Is Seidl's plan optimal for three particles with a Gaussian repulsion?

On a continuous line, the unit cells from x = 0 to 10 have constant densities ρ = A 0.25, B 0.15, C 0.2, D 0.4, E 0.55, F 0.45, G 0.25, H 0.15, J 0.2, K 0.4. Pairs at distance d repel with w = exp(−d²/49). V is the least mean repulsion of any plan, a joint distribution of the 3 positions with density ρ.

Bounds on V are rounded outwards (lower ones down, upper ones up), and percentages come from the printed numbers. Numbers after “at least” are rounded down, and those after “within” up, as is the constant κ.

With ∫xρ = 15.45 and ∫x²ρ = 101.100, the mean d² of a pair is at most (101.100 − 238.703/3) ≈ 21.53, which would need a fixed centre of mass. As w is falling and convex in d², V ≥ 1.933.

The running totals of ρ are 0.25, 0.4, 0.6, 1, 1.55, 2, 2.25, 2.4, 2.6, 3. Seidl's plan puts particles where they reach t, t + 1 and t + 2, for t uniform in (0, 1), moving linearly through
t | positions | repulsion, at the unrounded positions
0 | 0, 4, 6 | 2.123
0.25 | 1, 4.45, 7 | 2.140
0.4 | 2, 4.73, 8 | 2.142
0.55 | 2.75, 5, 8.75 | 2.132
0.6 | 3, 5.11, 9 | 2.127
1 | 4, 6, 10 | 2.123
Integrating over t gives V ≤ 2.131669. The plan would be optimal if w were convex in d, but w is concave below d ≈ 4.95. The tangent at d = 7.85 stays under w down to 0, and using it on that stretch makes w convex and gives V ≥ 1.905247. The two differ because neighbours come within 2.00.

A plan on cell centres becomes a continuous one, with the same distances, when all particles slide together across their cells. This one gives V ≤ 2.0829:
probability | cells | d | repulsion, rounded
0.25 | AFG | 5, 6, 1 | 0.60037 + 0.47965 + 0.97980 = 2.05982
0.15 | BFH | 4, 6, 2 | 0.72142 + 0.47965 + 0.92161 = 2.12268
0.15 | CEJ | 2, 6, 4 | 0.92161 + 0.47965 + 0.72142 = 2.12268
0.05 | CFJ | 3, 6, 3 | 0.83221 + 0.47965 + 0.83221 = 2.14407
0.4 | DEK | 1, 6, 5 | 0.97980 + 0.47965 + 0.60037 = 2.05982

For a lower bound, take any plan and round each coordinate up or down at random, independently and without bias, to a mesh of spacing h. That adds a variance of h²/6 on average, so if w″ ≤ κ the repulsion rises by at most κh²/6 for each pair, or κh²/2 in all. Here w″ peaks at d² = 73.5, and κ = 0.0183 suffices. Whatever the plan, each cell's weight goes equally to its ends, giving node occupations m. So for any potential u on the nodes, the rounded plan costs at least the mesh bound, Σmu + min(repulsion − Σu), minimized over all their configurations. For h = 1, with an optimal u rounded:
x = 0, 1, 2, 3, 4, 5, 6, 7, 8, 9, 10: m = 0.125, 0.2, 0.175, 0.3, 0.475, 0.5, 0.35, 0.2, 0.175, 0.3, 0.2; u = 0, 0.2328, 0.4554, 0.6566, 0.7889, 0.8517, 0.7889, 0.6566, 0.4554, 0.2328, 0
Rounded down, Σmu is 1.68078 and the minimum is 0.38150, with particles at 0, 6 and 6.

Finer meshes, with upper bounds from sliding plans across cells of side h (the best of which stands for V in gap/V), give
h | nodes | mesh bound | κh²/2, rounded up | V ≥ | V ≤ | gap/V | time
1 | 11 | 2.0622 | 0.0092 | 2.0530 | 2.0829 | 1.4% | 0.01 s
1/2 | 21 | 2.0699 | 0.0023 | 2.0676 | 2.0755 | 0.38% | 0.01 s
1/4 | 41 | 2.07185 | 0.00058 | 2.07127 | 2.07323 | 0.095% | 0.02 s
1/8 | 81 | 2.07235 | 0.00015 | 2.07220 | 2.07270 | 0.024% | 0.07 s
1/16 | 161 | 2.072476 | 0.000036 | 2.072440 | 2.072562 | 0.0059% | 0.4 s
1/32 | 321 | 2.072507 | 0.000009 | 2.072498 | 2.072529 | 0.0015% | 3 s

In the finest mesh plan, particles come as close as 0.031, and the centre of mass has variance 0.42, against 1.0 in Seidl's. A particle's mean distance to its nearest neighbour, by its cell, is (uncertified)
cell | A | B | C | D | E | F | G | H | J | K
Seidl's plan | 3.73 | 3.09 | 2.41 | 2.06 | 2.48 | 2.07 | 2.27 | 2.91 | 3.59 | 3.94
mesh plan | 5.22 | 3.78 | 2.41 | 0.86 | 1.24 | 1.50 | 0.78 | 2.22 | 3.59 | 5.14

The best of these bounds are 2.072498 ≤ V ≤ 2.072529, so Seidl's plan is too high by at least 2.8%. Changing the range in w = exp(−d²/s), and taking the better of the mesh h = 1/16 and the bounds from Seidl's plan:
s | V ≥ | V ≤ | Seidl's plan | which is
4 | 0.31337 | 0.31375 | 0.31375 | within 0.13%, but not proved optimal
16 | 1.2345 | 1.2348 | 1.2494 | too high by at least 1.1%
121 | 2.5491 | 2.5492 | 2.5918 | too high by at least 1.6%
441 | 2.8608 | 2.8609 | 2.8788 | too high by at least 0.62%